Free energy of the four-state Potts ferromagnet on the maple-leaf lattice

The infinite maple-leaf lattice has sites A to F in each cell (x,y). The bonds are A–B, A–C, A–D, A–E(0,−1), A–F(0,−1), B–C, B–D(−1,0), B–E(−1,0), B–F(0,−1), C–D, C–E(−1,0), C–F, D–E, D–F, E–F and their translates, where a bare letter means cell 0. Each site has one of the colours a, b, c, d, and δᵢⱼ is 1 for equal colours and 0 otherwise. The Boltzmann weight has a factor (5/3)^δᵢⱼ for each bond. Z sums these weights on a box of N sites with free boundaries. Bound p = lim (ln Z)/N, which is −βf per site.

Bounds are rounded outwards (lower ones down, upper ones up). Gaps and percentages come from the printed numbers.

The best product state found is uniform. By Gibbs–Bogoliubov, p is at least any state's entropy plus its mean log weight, here ln 4 + (5/8) ln(5/3), so p ≥ 1.7055.

Order the sites by y, then x, then letter, and write the weight as a product of one factor W per site, which depends on that site and on a few earlier ones, its shield. Summing over the last site turns its W into a number R(shield), and so on backwards, so each site multiplies Z by between min R and max R. Moving a positive factor from some sites in one W to their translates in another leaves p unchanged, and can make R more even. Each site is numbered 0, and its shield 1, 2, … is the first k of its list, but always includes those before the semicolon, with which it interacts.
A: F(0,−1), E(0,−1); E(−1,0), D(−1,0), F(1,−1), E(1,−1), F(2,−1)
B: A, E(−1,0), D(−1,0), F(0,−1); F(1,−1), E(1,−1), F(−1,0)
C: B, A, E(−1,0); F(1,−1), E(1,−1), F(−1,0), F(2,−1)
D: C, A; F(1,−1), E(1,−1), F(2,−1), F(−1,0), E(−1,0)
E: D; F(1,−1), C, E(1,−1), F(2,−1), F(−1,0), E(−1,0)
F: E, D, C; F(−1,0), E(−1,0), F(2,−1), F(−2,0)
Shield states are listed up to permuting the colours.

With nothing moved, only the sites that interact with site 0 matter.
A: W = (5/3)^(δ₀₁ + δ₀₂), so R(aa) = 25/9 + 3 = 52/9, R(ab) = 2×5/3 + 2 = 16/3.
B: W = (5/3)^(δ₀₁ + δ₀₂ + δ₀₃ + δ₀₄), so R(aaaa) = 625/81 + 3 = 868/81, R(aaab) = R(aaba) = R(abaa) = R(abbb) = 125/27 + 5/3 + 2 = 224/27, R(aabb) = R(abab) = R(abba) = 2×25/9 + 2 = 68/9, R(abcd) = 4×5/3 = 20/3, and otherwise R = 64/9.
C: W = (5/3)^(δ₀₁ + δ₀₂ + δ₀₃), so R(aaa) = 125/27 + 3 = 206/27, R(aab) = R(aba) = R(abb) = 25/9 + 5/3 + 2 = 58/9, R(abc) = 3×5/3 + 1 = 6.
D: W = (5/3)^(δ₀₁ + δ₀₂), so R(aa) = 25/9 + 3 = 52/9, R(ab) = 2×5/3 + 2 = 16/3.
E: W = (5/3)^δ₀₁, and R = 5/3 + 3 = 14/3 always.
F: W = (5/3)^(δ₀₁ + δ₀₂ + δ₀₃), so R(aaa) = 125/27 + 3 = 206/27, R(aab) = R(aba) = R(abb) = 25/9 + 5/3 + 2 = 58/9, R(abc) = 3×5/3 + 1 = 6.
Hence 16/3 × 20/3 × 6 × 16/3 × 14/3 × 6 ≤ e^(6p) ≤ 52/9 × 868/81 × 206/27 × 52/9 × 14/3 × 206/27, and 1.728 ≤ p ≤ 1.915.

At k = 1, move factors from 1,2 of A to 0,1 of F; 1,4 of B to 0,1 of A; 2,3 of B to 0,1 of E; 1,2 of C to 0,1 of B; 1,2 of D to 0,2 of C; 2,3 of F to 0,1 of D and 1,2 of F to 0,1 of E.
A: W = (5/3)^(δ₀₁ + δ₀₂) · (9/10)^δ₁₂ · (12/11)^δ₀₁, so R(aa) = 30/11 + 3×9/10 = 597/110, R(ab) = 20/11 + 5/3 + 2 = 181/33.
B: W = (5/3)^(δ₀₁ + δ₀₂ + δ₀₃ + δ₀₄) · (11/12)^δ₁₄ · (8/9)^δ₂₃ · (10/9)^δ₀₁, so R(aaaa) = 6.9857 + 3×0.8148 ≈ 9.430, R(aaab) = 7.832, R(aaba) = R(abaa) = 8.076, R(aabb) = R(abab) = 7.864, R(aabc) = R(abac) = 7.420, R(abba) = 2.515 + 2.263 + 2×0.815 = 6.408, R(abbb) = 7.539, R(abbc) = 6.486, R(abca) = 6.801, R(abcb) = R(abcc) = 7.296, R(abcd) = 6.852.
C: W = (5/3)^(δ₀₁ + δ₀₂ + δ₀₃) · (9/10)^(−δ₀₂ + δ₁₂), so R(aaa) = 125/27 + 3×9/10 = 1979/270, R(aab) = 25/9 + 3/2 + 2×9/10 = 547/90, R(aba) = 25/9 + 50/27 + 2 = 179/27, R(abb) = 5/3 + 250/81 + 2 = 547/81, R(abc) = 2×5/3 + 50/27 + 1 = 167/27.
D: W = (5/3)^(δ₀₁ + δ₀₂) · (9/10)^δ₁₂ · (11/10)^δ₀₁, so R(aa) = 11/4 + 3×9/10 = 109/20, R(ab) = 11/6 + 5/3 + 2 = 11/2.
E: W = (5/3)^δ₀₁ · (9/8)^(2δ₀₁), and R = 135/64 + 3 = 327/64 always.
F: W = (5/3)^(δ₀₁ + δ₀₂ + δ₀₃) · (10/9)^δ₀₁ · (10/11)^δ₂₃ · (8/9)^δ₁₂, so R(aaa) = 4.157 + 3×0.808 = 6.581, R(aab) = 2.7435 + 1.4815 + 2×0.8889 ≈ 6.003, R(aba) = 3.086 + 1.667 + 2 = 6.753, R(abb) = 1.684 + 2.525 + 2×0.909 = 6.027, R(abc) = 1.8519 + 2×1.6667 + 1 ≈ 6.185.
Hence, rounding outwards, 597/110 × 6.407 × 547/90 × 109/20 × 327/64 × 6.002 ≤ e^(6p) ≤ 181/33 × 9.431 × 1979/270 × 11/2 × 327/64 × 6.754, and 1.745 ≤ p ≤ 1.864.

Next, arbitrary moved factors are optimized for each side separately, the lower one by a local search. The upper bound is then the Markov entropy decomposition, which replaces the entropy per site by that of a site given its shield. Gaps are relative to Δ = p − 1.7056, the gain over uniformly random states, which is 0.0807 at the midpoint of the best bounds.
k | shield states | p ≥ | p ≤ | gap/Δ | time
1 | 30 | 1.760 | 1.837 | 95% | 0.1 s
2 | 31 | 1.763 | 1.837 | 92% | 0.1 s
3 | 40 | 1.778 | 1.805 | 33% | 0.1 s
4 | 90 | 1.7847 | 1.7899 | 6.4% | 0.1 s
5 | 306 | 1.7858 | 1.7870 | 1.5% | 0.2 s
6 | 1,122 | 1.78605 | 1.78656 | 0.63% | 1 s
7 | 4,290 | 1.78615 | 1.78640 | 0.31% | 23 s

The Bethe approximation, 1.7717, lies 18% of Δ below the best lower bound. At k = 5, the upper bound is 1.915 with nothing moved, no better with one-site factors, 1.7921 with pairs, 1.7874 with triples and 1.7870 with four-site factors, as with all factors.

The local distribution that attains the k = 7 upper bound has, uncertified, ⟨δᵢⱼ⟩ = 0.399, against 0.250 in the product state. With the weight (5/3)^(δᵢⱼ) changed to w^(δᵢⱼ), w = 100/63 gives p ≤ 1.73906 and w = 7/4 gives p ≤ 1.83652. As p is convex in ln w, with slope (5/2)⟨δᵢⱼ⟩, chords to p ≥ 1.78615 prove 0.386 ≤ ⟨δᵢⱼ⟩ ≤ 0.413, averaged over bonds. For the entropy s = p − (5/2)⟨δᵢⱼ⟩ ln(5/3) that means 1.258 ≤ s ≤ 1.294, out of ln 4 = 1.386.